An electron in a layer with a Coulomb-like wall potential, an electric field and a magnetic field: hypervirial bounds

In effective atomic units, H = −½ d²/dz² − 0.5/z + 2z + 2z² acts in the 1D continuum region 0 < z < 2, with ψ = 0 on both walls. The electric force is 2, towards the left wall. A magnetic field B = 2 lies in the plane of the walls, and the momentum along them centres its parabola at z = 0. Use moments of the density to locate E, the lowest level, and its force on the wall at z = R = 2, meaning −∂E/∂R at fixed potential.

Bounds, including intermediate ones, are rounded outwards (lower ones down, upper ones up). Gaps come from the printed numbers.

With z = 2x and e = 8E, u = ψ obeys −u″ + Qu = eu, where Q = −2/x + 32x + 64x². Let ∫u² dx = 1 and w = u′(1)². For g(0) = 0, the commutator with g∂ + ∂g gives ⟨Dg⟩ = g(1)w, where Dg = ½g‴ + 2(e − Q)g′ − Q′g. So
  g = x: w = 2e + 2⟨1/x⟩ − 96⟨x⟩ − 256⟨x²⟩
  g = x²: w = 4e⟨x⟩ + 6 − 160⟨x²⟩ − 384⟨x³⟩
  g = x³: w = 6e⟨x²⟩ + 3 + 10⟨x⟩ − 224⟨x³⟩ − 512⟨x⁴⟩
  g = x⁴: w = 8e⟨x³⟩ + 12⟨x⟩ + 14⟨x²⟩ − 288⟨x⁴⟩ − 640⟨x⁵⟩
  g = x⁵: w = 10e⟨x⁴⟩ + 30⟨x²⟩ + 18⟨x³⟩ − 352⟨x⁵⟩ − 768⟨x⁶⟩
  g = x⁶: w = 12e⟨x⁵⟩ + 60⟨x³⟩ + 22⟨x⁴⟩ − 416⟨x⁶⟩ − 896⟨x⁷⟩
  g = x⁷: w = 14e⟨x⁶⟩ + 105⟨x⁴⟩ + 26⟨x⁵⟩ − 480⟨x⁷⟩ − 1024⟨x⁸⟩
If Dg > 0 inside and g(1) ≤ 0, the two sides have opposite signs, so no level has that e. Dg is linear in e, so checking two energies excludes all between. The windows below are placed knowing the levels, from local-energy bounds.

The terms 2z + 2z² are at least 0. Removing the wall at z = 2 lowers every level, to the Coulomb level n = 1, so E ≥ −0.5²/(2·1²) = −0.1250. The search therefore starts at e = −1.

g = 2x − 15x² + 31x³ − 22x⁴ has g(1) = −4 and
  x·Dg = e(4x − 60x² + 186x³ − 176x⁴) + 4 + 3x − 146x² + 1580x³ − 1184x⁴ − 9536x⁵ + 14080x⁶.
At e = −1 that is 4 − x − 86x² + 1394x³ − 1008x⁴ − 9536x⁵ + 14080x⁶, which stays above 3.8 on 0 < x < 1, coming closest near x = 0.05.
At e = 18 that is 4 + 75x − 1226x² + 4928x³ − 4352x⁴ − 9536x⁵ + 14080x⁶, which stays above 0.11 on 0 < x < 1, coming closest near x = 0.23.
This excludes −1 ≤ e ≤ 18.

g = 13x + 32x² − 527x³ + 1449x⁴ − 1592x⁵ + 618x⁶ has g(1) = −7 and
  x·Dg = e(26x + 128x² − 3162x³ + 11592x⁴ − 15920x⁵ + 7416x⁶) + 26 − 1389x + 10870x² − 35922x³ + 114184x⁴ − 133892x⁵ − 366976x⁶ + 965568x⁷ − 553728x⁸.
At e = 18 that is 26 − 921x + 13174x² − 92838x³ + 322840x⁴ − 420452x⁵ − 233488x⁶ + 965568x⁷ − 553728x⁸, which stays above 0.72 on 0 < x < 1, coming closest near x = 0.10.
At e = 21 that is 26 − 843x + 13558x² − 102324x³ + 357616x⁴ − 468212x⁵ − 211240x⁶ + 965568x⁷ − 553728x⁸, which stays above 0.68 on 0 < x < 1, coming closest near x = 0.21.
This excludes 18 ≤ e ≤ 21.

g = −21x² + 174x³ − 528x⁴ + 766x⁵ − 542x⁶ + 151x⁷ has g(1) = 0 and
  x·Dg = e(−84x² + 1044x³ − 4224x⁴ + 7660x⁵ − 6504x⁶ + 2114x⁷) + 396x − 4596x² + 18948x³ − 49644x⁴ + 66907x⁵ + 72214x⁶ − 362816x⁷ + 413152x⁸ − 154624x⁹.
At e = 39 that is 396x − 7872x² + 59664x³ − 214380x⁴ + 365647x⁵ − 181442x⁶ − 280370x⁷ + 413152x⁸ − 154624x⁹, which stays above 1.4x on 0 < x < 1, coming closest near x = 0.44.
At e = 47 that is 396x − 8544x² + 68016x³ − 248172x⁴ + 426927x⁵ − 233474x⁶ − 263458x⁷ + 413152x⁸ − 154624x⁹, which stays above 0.32x on 0 < x < 1, coming closest near x = 0.52.
This excludes 39 ≤ e ≤ 47.

Local-energy bounds show that the lowest level is the only one between e = 21 and 39, with the next Δ ≈ 42.0 higher. For each degree of g, linear programs extend chains of excluded windows inwards from those two values until the steps become small, each aimed part of the way to the known level and checked exactly. On what is left, any g with g(1) = 1 puts w between the extremes of Dg.
degree | new windows | e ≥ | e ≤ | gap/Δ | w ≥ | w ≤ | seconds
4 | 0 | 21 | 39 | 0.43 | 0.0 | 7.7 | 0.06
6 | 1 | 21 | 39 | 0.43 | 0.0 | 3.1 | 0.09
8 | 12 | 26.8 | 33.6 | 0.16 | 0.0 | 1.8 | 0.3
10 | 6 | 27.9 | 32.5 | 0.11 | 0.0 | 1.1 | 0.2
12 | 20 | 28.3 | 29.5 | 0.029 | 0.49 | 0.75 | 0.7
14 | 11 | 28.36 | 29.13 | 0.018 | 0.604 | 0.686 | 0.5
16 | 10 | 28.38 | 28.91 | 0.013 | 0.618 | 0.662 | 0.6
The best of these give 3.547 ≤ E ≤ 3.614, and the force w/(2R³) = w/16 lies between 0.0386 and 0.0414.

The eigenfunction has e ≈ 28.438, ⟨1/x⟩ ≈ 3.999, ⟨x⟩ ≈ 0.3272 and ⟨x²⟩ ≈ 0.1283 (uncertified), so the first relation reads w ≈ 56.876 + 7.998 − 31.411 − 32.845 ≈ 0.62.